The magnetization curve of the spin-(1, ½, ½) Heisenberg triangular tube with single-ion anisotropy and biquadratic exchange

Each cell n ∈ ℤ has spins aₙ, bₙ and cₙ of lengths 1, ½ and ½ (ħ = 1), and

H = H₀ − h Sᶻ_total, with H₀ = Σₙ [aₙ·aₙ₊₁ + bₙ·bₙ₊₁ + cₙ·cₙ₊₁ + 0.5 (aₙ·bₙ + bₙ·cₙ + aₙ·cₙ) − 0.5 [(aᶻₙ)² + (aₙ·aₙ₊₁)²]].

Bound M, the ground state's Sᶻ per cell, for h ≥ 0.

Bounds on energies, M and h are rounded outwards (lower ones down, upper ones up). Widths come from the printed bounds.

Let e(h) be the ground-state energy per cell. At h = 1.6, the translates of

K = a₁·a₂ + b₁·b₂ + c₁·c₂ + 0.25 a₁·b₁ + 0.25 a₂·b₂ + 0.25 b₁·c₁ + 0.25 b₂·c₂ + 0.25 a₁·c₁ + 0.25 a₂·c₂ − 0.25 (aᶻ₁)² − 0.25 (aᶻ₂)² − 0.5 (a₁·a₂)² − 0.8 aᶻ₁ − 0.8 aᶻ₂ − 0.8 bᶻ₁ − 0.8 bᶻ₂ − 0.8 cᶻ₁ − 0.8 cᶻ₂

add up to H. The lowest sectors of K begin at −4.196 for total Sᶻ = −1 (30 states), −5.9344 for 0 (36), −5.796 for 1 (30) and −5.367 for 2 (17). So e(1.6) ≥ −5.935.

Below, L ≤ e comes in the same way from clusters of up to ten spins, with optimized weights. These are separate certificates, which are not printed, and L(1.6) = −4.822 improves on the bound from K. A matrix-product state with ⟨H₀⟩ ≤ ε and magnetization m (both rounded safely) gives e ≤ U = ε − hm, rounded up. Reversing all spins shows that M ≥ 0 for h > 0. A ground state at h is a trial state at h′, so (h′ − h)M ≤ U(h) − L(h′), and the best h′ on each side gives the last column. A cluster certificate proves M = 2 for h > 4.730.

h | ε | m | U | L | proved M
0 | −4.1737 | 0 | −4.1737 | −4.444 | within ±0.40
0.4 | −4.1737 | 0 | −4.1737 | −4.464 | 0 to 0.55
0.8 | −4.0954 | 0.1223 | −4.1932 | −4.53 | 0 to 0.73
1.2 | −3.851 | 0.3791 | −4.3059 | −4.647 | 0 to 0.88
1.6 | −3.6153 | 0.5471 | −4.4906 | −4.822 | 0.02 to 1.08
2 | −3.2602 | 0.7437 | −4.7476 | −5.058 | 0.18 to 1.29
2.4 | −2.7466 | 0.9769 | −5.0911 | −5.351 | 0.37 to 1.41
2.8 | −2.2879 | 1.1547 | −5.521 | −5.782 | 0.58 to 1.48
3.2 | −1.9743 | 1.2596 | −6.005 | −6.293 | 0.81 to 1.55
3.6 | −1.6605 | 1.3519 | −6.5273 | −6.825 | 0.98 to 1.63
4 | −1.2145 | 1.4688 | −7.0897 | −7.359 | 1.08 to 1.74
4.4 | −0.3652 | 1.6697 | −7.7118 | −7.893 | 1.20 to 1.91
4.8 | 1.125 | 2 | −8.475 | −8.475 | 2

The trial states stay at m ≈ 0 from h = 0 to 0.4, but with U − L up to 0.2903 there, M is held only loosely. The trial state at h = 0 has, averaged over n, ⟨aₙ·aₙ₊₁⟩ = −1.299, ⟨bₙ·bₙ₊₁⟩ = −0.417, ⟨cₙ·cₙ₊₁⟩ = −0.416, ⟨aₙ·bₙ⟩ = −0.394, ⟨bₙ·cₙ⟩ = 0.075, ⟨aₙ·cₙ⟩ = −0.396, ⟨(aᶻₙ)²⟩ = 0.845 and ⟨(aₙ·aₙ₊₁)²⟩ = 2.524.

At h = 0.4, the rows 0 and 1.6 give (−4.444 + 4.1737)/0.4 ≤ M ≤ (−4.1737 + 4.822)/1.2. That interval depends on the cluster (a run of sites in the order a₁, b₁, c₁, a₂, …) as follows.

best of up to three clusters of each length, by the sum of both L | L(0) | L(1.6) | M(0.4) | width, as a part of saturation | time
a₁…c₂ | −5.935 | −5.935 | 0 to 1.47 | 74% | 0.08 s
a₁…a₃ | −4.879 | −5.028 | 0 to 0.72 | 36% | 0.4 s
a₁…b₃ | −4.665 | −4.949 | 0 to 0.65 | 33% | 0.8 s
a₁…c₃ | −4.452 | −4.855 | 0 to 0.57 | 29% | 1 s
first table (up to 10 spins) | −4.444 | −4.822 | 0 to 0.55 | 28% | 3 s

The rounded table can't prove an exactly flat plateau, but it limits how wide one can be. A state of magnetization M has ⟨H₀⟩ ≥ L + hM for every row of the first table. To be a ground state it must lie at or below every trial energy, which is possible only between the fields listed here for chosen values of M.

M | ⟨H₀⟩ ≥ | lowest h | highest h
0 | −4.444 | 0 | (−3.6153 + 4.444)/0.5471 ≤ 1.52
1 | −2.951 | (−2.951 + 3.6153)/(1 − 0.5471) ≥ 1.46 | (−1.6605 + 2.951)/(1.3519 − 1) ≤ 3.67